Two electrons and a fixed charge of −2 in a trap: a lower bound from the local energy, built term by term

Electrons 1 and 2 move around a fixed centre of charge −2. Their distances from it are a and b, and from each other u, and ∇ acts on the coordinates of both. A harmonic trap of frequency 0.06 pulls both towards the centre. E is the ground-state energy. In atomic units
  H = −∇²/2 + V, with V = 2/a + 2/b + 1/u + 9a²/5000 + 9b²/5000.
A large variational calculation gives E ≈ 0.911917 (computed). The task is to prove a lower bound without a basis set.

Use Hylleraas's coordinates s = a + b, t = a − b and u. Let p = ab, and let c = (a² + b² − u²)/(2ab) be the cosine of the angle at the centre. So V = 1/u + 2s/p + 9s²/10000 + 9t²/10000, and the configurations are |t| ≤ u ≤ s. The lowest state is unique and has no nodes, so it is a function of s, t and u that is even in t. With Δ = ∇²,
  |∇s|² = 2, |∇t|² = 2, |∇u|² = 2, ∇s·∇t = 0, ∇s·∇u = s(1 − c)/u, ∇t·∇u = t(1 + c)/u, Δs = 2s/p, Δt = −2t/p, Δu = 4/u.

The local energy of φ = exp(−S) is
  W = Hφ/φ = V + ΔS/2 − |∇S|²/2.
For any state ψ of this form, integration by parts gives ⟨ψ|H − W|ψ⟩ = ∫|∇ψ − ψ∇φ/φ|²/2 ≥ 0, so E ≥ inf W (Barta's inequality). Here S must be finite inside the region. It may have cusps, but no kink across a surface, which would add a delta function to W. W is concave in the coefficients of S, so optimizing them is a convex problem with one constraint for each configuration, and only a few constraints are active. Adding a multiple of f to S changes W at the rate Δf/2 − ∇S·∇f. It can raise the best bound by at most its coefficient times the sum of these rates, weighted by the active constraints' Lagrange multipliers. Limits are for ε → 0⁺. Where W diverges, the constraint is that its leading coefficient is not negative, and the rates are those of that coefficient. The rates use the printed coefficients. Multipliers and optimized values are only computed. The multipliers add up to 1, apart from those where W diverges, and negligible ones are left out. “Proved” means that W ≥ the bound, with its denominators cleared, was verified rigorously for all configurations by Bernstein subdivision. Proved bounds are rounded down, and the gaps and their percentages come from the bounds and E as printed.

Start with S = αs + βu + γ(a² + b²), for which
  W = (2β + 1)/u + 6γ − β² + (α + 2)s/p + 9s²/10000 + 9t²/10000 − (α + γa + γb)² − (γa − γb)² − βs(1 − c)(α + γa + γb)/u − βt(1 + c)(γa − γb)/u.
With γ = 0.03, β = −0.13 and α = −0.3, E ≥ 0.876 is proved, which leaves a gap of 0.036 to the computed E.
At the optimum, the active constraints are:
  (1) s = 17.6, t = 0, u = 15.2 (119° apart as seen from the centre): multiplier 1
  (2) s = 1/ε, t = 0, u = 1/ε (both far away, in line on opposite sides of the centre): ε²W → 0.0009 − γ², multiplier 33
Constraint (1) lies on t = 0, where
  W = −β²(s² − u²)/s² + 4(α + 2)/s + (2β + 1)/u + 6γ + 9s²/10000 − (α + βu/s + γs)².

Each new term comes from a scan of simple ones, with constants sized from the variational wave function. Every candidate in turn is added, with all the coefficients roughly optimized, and one is picked by how much of the gap it closes, with a penalty for a long Δf. The other candidates shown are sampled afterwards, favouring those that gain, but leaving out any that beat it or nearly tie. Pairs of the candidates shown are tried too, though some may be skipped. A pair is kept only if it looks clearly better than those tried that include the term picked and have no tiny coefficient. The search also tries dropping a term that it added earlier, or changing any constant in it. These tries are reported only when they are adopted.

Round 1. About 90 candidates are tried for a term δf, including these:
  f = ln(3 + a) + ln(3 + b), Δf = 2/(a(3 + a)) − 1/(3 + a)² + 2/(b(3 + b)) − 1/(3 + b)².
  f = t⁴/(5 + s)³, Δf = 24t²/(5 + s)³ − 8t⁴/(p(5 + s)³) − 6st⁴/(p(5 + s)⁴) + 24t⁴/(5 + s)⁵.
  f = st²/(s² + t²), Δf = 4s(s⁴ − 10s²t² + 5t⁴)/((s² + t²)²(s² − t²)).
  f = t²/(5 + s), Δf = 4/(5 + s) − 4t²/(p(5 + s)) − 2st²/(p(5 + s)²) + 4t²/(5 + s)³.
  f = ln(1000 + s²), Δf = 4/(1000 + s²) + 4s²/(p(1000 + s²)) − 8s²/(1000 + s²)².
  f = u³/s², Δf = 12u(1 + c)/s² + 12u³/s⁴ − 4u³/(s²p).
With all the coefficients optimized again:
  f | rates at (1), (2) | weighted sum | best δ | bound
  ln(3 + a) + ln(3 + b) | −0.0075, 0 | −0.0075 | −4.7 | 0.902
  t⁴/(5 + s)³ | 0, 0 | 0 | no gain (meaning under about 1% of what is left to gain)
  st²/(s² + t²) | 0.11, 0 | 0.11 | 0.14 | 0.891
  t²/(5 + s) | 0.088, 0 | 0.088 | 0.18 | 0.892
  ln(1000 + s²) | 0.00069, 0 | 0.00069 | 18 | 0.888
  u³/s² | 0.075, 0 | 0.075 | 0.0093 | 0.877
Keep ln(3 + a) + ln(3 + b), so that S = αs + βu + γ(a² + b²) + δ(ln(3 + a) + ln(3 + b)).
With δ = −4.7, γ = 0.0277, β = −0.09 and α = 0.09, E ≥ 0.9017 is proved, which leaves a gap of 0.010.
At the optimum, the active constraints are:
  (1) s = 16.5, t = 0.4, u = 16.5 (in line on opposite sides of the centre): multiplier 0.5
  (2) s = 16.9, t = 0, u = 16.9 (in line on opposite sides of the centre): multiplier 0.25
  (3) s = 26.2, t = 0, u = 14.4 (67° apart as seen from the centre): multiplier 0.19
  (4) s = 14.3, t = 7.5, u = 14.3 (in line on opposite sides of the centre): multiplier 0.06
Constraint (2) lies on s = u, t = 0, where
  W = (4α + 2β + 9)/u + 6γ + 9u²/10000 + 4δ/(u(3 + 0.5u)) − δ/(3 + 0.5u)² − (α + β + γu + δ/(3 + 0.5u))².

Round 2. About 90 candidates are tried for a term ηf, including these:
  f = u/(20 + s)², Δf = 4/(u(20 + s)²) − 4s(1 − c)/(u(20 + s)³) − 4su/(p(20 + s)³) + 12u/(20 + s)⁴.
  f = u/(5 + s), Δf = 4/(u(5 + s)) − 2s(1 − c)/(u(5 + s)²) − 2su/(p(5 + s)²) + 4u/(5 + s)³.
  f = t²/(100 + s + u), Δf = 4/(100 + s + u) − 4t²/(p(100 + s + u)) − 4t²(2 + c)/(u(100 + s + u)²) − 2st²/(p(100 + s + u)²) + 4st²(1 − c)/(u(100 + s + u)³) + 8t²/(100 + s + u)³.
  f = t²/(50 + s)³, Δf = 4/(50 + s)³ − 4t²/(p(50 + s)³) − 6st²/(p(50 + s)⁴) + 24t²/(50 + s)⁵.
With all the coefficients optimized again:
  f | rates at (1), (2), (3), (4) | weighted sum | best η | bound
  u/(20 + s)² | −0.00011, −0.00010, 0.00011, −0.00015 | −0.000068 | −79 | 0.9060
  u/(5 + s) | −0.0049, −0.0051, 0.0034, −0.0052 | −0.0034 | −1.8 | 0.9069
  t²/(100 + s + u) | 0.015, 0.015, 0.014, −0.11 | 0.0073 | 0.14 | 0.9027
  t²/(50 + s)³ | 0.0000067, 0.0000067, 0.0000045, −0.000056 | 0.0000025 | 280 | 0.9026
Keep u/(5 + s), so that S = αs + βu + γ(a² + b²) + δ(ln(3 + a) + ln(3 + b)) + ηu/(5 + s).
With η = −1.8, δ = −4.2, γ = 0.03, β = −0.035 and α = −0.033, E ≥ 0.9066 is proved, which leaves a gap of 0.0053.
At the optimum, the active constraints are:
  (1) s = 19.7, t = 0, u = 16.7 (116° apart as seen from the centre): multiplier 0.83
  (2) s = 14.5, t = 0, u = 14.5 (in line on opposite sides of the centre): multiplier 0.11
  (3) s = 7.8, t = 0, u = 7.8 (in line on opposite sides of the centre): multiplier 0.06
  (4) s = 1/ε, t = 0, u = 1/ε (both far away, in line on opposite sides of the centre): ε²W → 0.0009 − γ², multiplier 10

Round 3. About 90 candidates are tried for a term ζf, including these:
  f = 1/(10 + s + u), Δf = −4/(u(10 + s + u)²) − 2s/(p(10 + s + u)²) + 8/(10 + s + u)³ + 4s(1 − c)/(u(10 + s + u)³).
  f = u²/(5 + s)³, Δf = 12/(5 + s)³ − 12s(1 − c)/(5 + s)⁴ − 6su²/(p(5 + s)⁴) + 24u²/(5 + s)⁵.
  f = t²u/s², Δf = 4t²(1 + 2c)/(s²u) + 4u/s² + 12t²u/s⁴ − 8t²u/(s²p).
  f = t²/(5 + u)², Δf = 4/(5 + u)² − 4t²/(p(5 + u)²) − 8t²(2 + c)/(u(5 + u)³) + 12t²/(5 + u)⁴.
One more from the sample is left out, because its weighted sum of rates is unreliable.
With all the coefficients optimized again:
  f | rates at (1), (2), (3), (4) | weighted sum | best ζ | bound
  1/(10 + s + u) | 0.00022, −0.00031, −0.0037, 0 | −0.000074 | −16 | 0.9079
  u²/(5 + s)³ | 0.00012, −0.00076, −0.0014, 0 | −0.000068 | −6.6 | 0.9071
  t²u/s² | 0.086, 0.14, 0.26, 0 | 0.10 | 0.0094 | 0.9074
  t²/(5 + u)² | 0.0042, 0.0053, 0.012, 0 | 0.0048 | 0.31 | 0.9080
Keep t²/(5 + u)², so that S = αs + βu + γ(a² + b²) + δ(ln(3 + a) + ln(3 + b)) + ηu/(5 + s) + ζt²/(5 + u)².
With ζ = 0.3, η = −2.3, δ = −4.07, γ = 0.03, β = −0.03 and α = −0.048, E ≥ 0.9078 is proved, which leaves a gap of 0.0041.
At the optimum, the active constraints are:
  (1) s = 18.9, t = 0, u = 15.8 (113° apart as seen from the centre): multiplier 0.802
  (2) s = 16.7, t = 7.1, u = 16.7 (in line on opposite sides of the centre): multiplier 0.19
  (3) s = 5.6, t = 0, u = 5.6 (in line on opposite sides of the centre): multiplier 0.008
  (4) s = 1/ε, t = 0, u = 1/ε (both far away, in line on opposite sides of the centre): ε²W → 0.0009 − γ², multiplier 9
  (5) s = ε + ε², t = 0, u = ε² (both at the centre, in the same direction from the centre): ε²W → 2β + 2η/5 + 1, multiplier 0.0022

Round 4. Try other constants in the term u/(5 + s), written as u/(k + s):
  k = 1: 0.9045
  k = 2: 0.9058
  k = 10: 0.9089
  k = 30: 0.9090
Keep k = 30, so that S = αs + βu + γ(a² + b²) + δ(ln(3 + a) + ln(3 + b)) + ηu/(30 + s) + ζt²/(5 + u)².
With ζ = 1.3, η = −13, δ = −3.2, γ = 0.029, β = 0.133 and α = −0.1166, E ≥ 0.9088 is proved, which leaves a gap of 0.0031.
At the optimum, the active constraints are:
  (1) s = 18.4, t = 2.9, u = 15.3 (112° apart as seen from the centre): multiplier 0.86
  (2) s = 12.4, t = 3.8, u = 12.4 (in line on opposite sides of the centre): multiplier 0.1
  (3) s = 31, t = 0, u = 31 (in line on opposite sides of the centre): multiplier 0.04

Round 5. About 80 candidates are tried for a term κf, including these:
  f = u³/s².
  f = u²/(50 + s)³, Δf = 12/(50 + s)³ − 12s(1 − c)/(50 + s)⁴ − 6su²/(p(50 + s)⁴) + 24u²/(50 + s)⁵.
  f = u²/s, Δf = 4(2 + c)/s + 4u²/s³ − 2u²/(sp).
  f = st²/(1000 + s² + t²), Δf = 4s/(1000 + s² + t²) − 2st²/(p(1000 + s² + t²)) − 32st²/(1000 + s² + t²)² − 4s³t²/(p(1000 + s² + t²)²) + 4st⁴/(p(1000 + s² + t²)²) + 16s³t²/(1000 + s² + t²)³ + 16st⁴/(1000 + s² + t²)³.
  f = ln(1000 + u²), Δf = 12/(1000 + u²) − 8u²/(1000 + u²)².
  f = t²/(5 + s)³, Δf = 4/(5 + s)³ − 4t²/(p(5 + s)³) − 6st²/(p(5 + s)⁴) + 24t²/(5 + s)⁵.
With all the coefficients optimized again:
  f | rates at (1), (2), (3) | weighted sum | best κ | bound
  u³/s² | 0.12, 0.19, −1.3 | 0.070 | 0.016 | 0.90965
  u²/(50 + s)³ | 0.0000022, 0.000036, −0.000066 | 0.0000029 | 840 | 0.91039
  u²/s | 0.056, 0.39, −1.3 | 0.035 | 0.047 | 0.90982
  st²/(1000 + s² + t²) | 0.0035, −0.017, 0.032 | 0.0026 | 0.030 | 0.90902
  ln(1000 + u²) | 0.0011, 0.014, −0.038 | 0.00083 | 5.9 | 0.91076
  t²/(5 + s)³ | 0.000043, −0.00067, 0.000043 | −0.000028 | −3.6 | 0.90902
Keep ln(1000 + u²), so that S = αs + βu + γ(a² + b²) + δ(ln(3 + a) + ln(3 + b)) + ηu/(30 + s) + ζt²/(5 + u)² + κ ln(1000 + u²).
With κ = 6, ζ = 1.3, η = −3.4, δ = −3, γ = 0.03, β = −0.2276 and α = −0.0786, E ≥ 0.91072 is proved, which leaves a gap of 0.0012.

So far, S = −0.0786s − 0.2276u + 0.03(a² + b²) − 3(ln(3 + a) + ln(3 + b)) − 3.4u/(30 + s) + 1.3t²/(5 + u)² + 6 ln(1000 + u²)
gives E ≥ 0.91072. The gap is 3.3% of the first one. Optimized, all the terms give 0.91076, and leaving out one that was added earlier would give:
  without ln(3 + a) + ln(3 + b): 0.8994
  without u/(30 + s): 0.9086
  without t²/(5 + u)²: 0.9052

The search went further. Those steps are left out, as each gained little or was not proved, but they did lead to a better bound. The best one proved is E ≥ 0.91097, which leaves a gap of 0.00095, and comes from
  S = −0.0873s − 0.2737u + 0.0299(a² + b²) − 2.96(ln(3 + a) + ln(3 + b)) − 4.7u/(30 + s) + 1.4t²/(5 + u)² + 7 ln(1000 + u²) + 0.025t⁴/(5 + s)³ + 0.5 ln(100 + u²).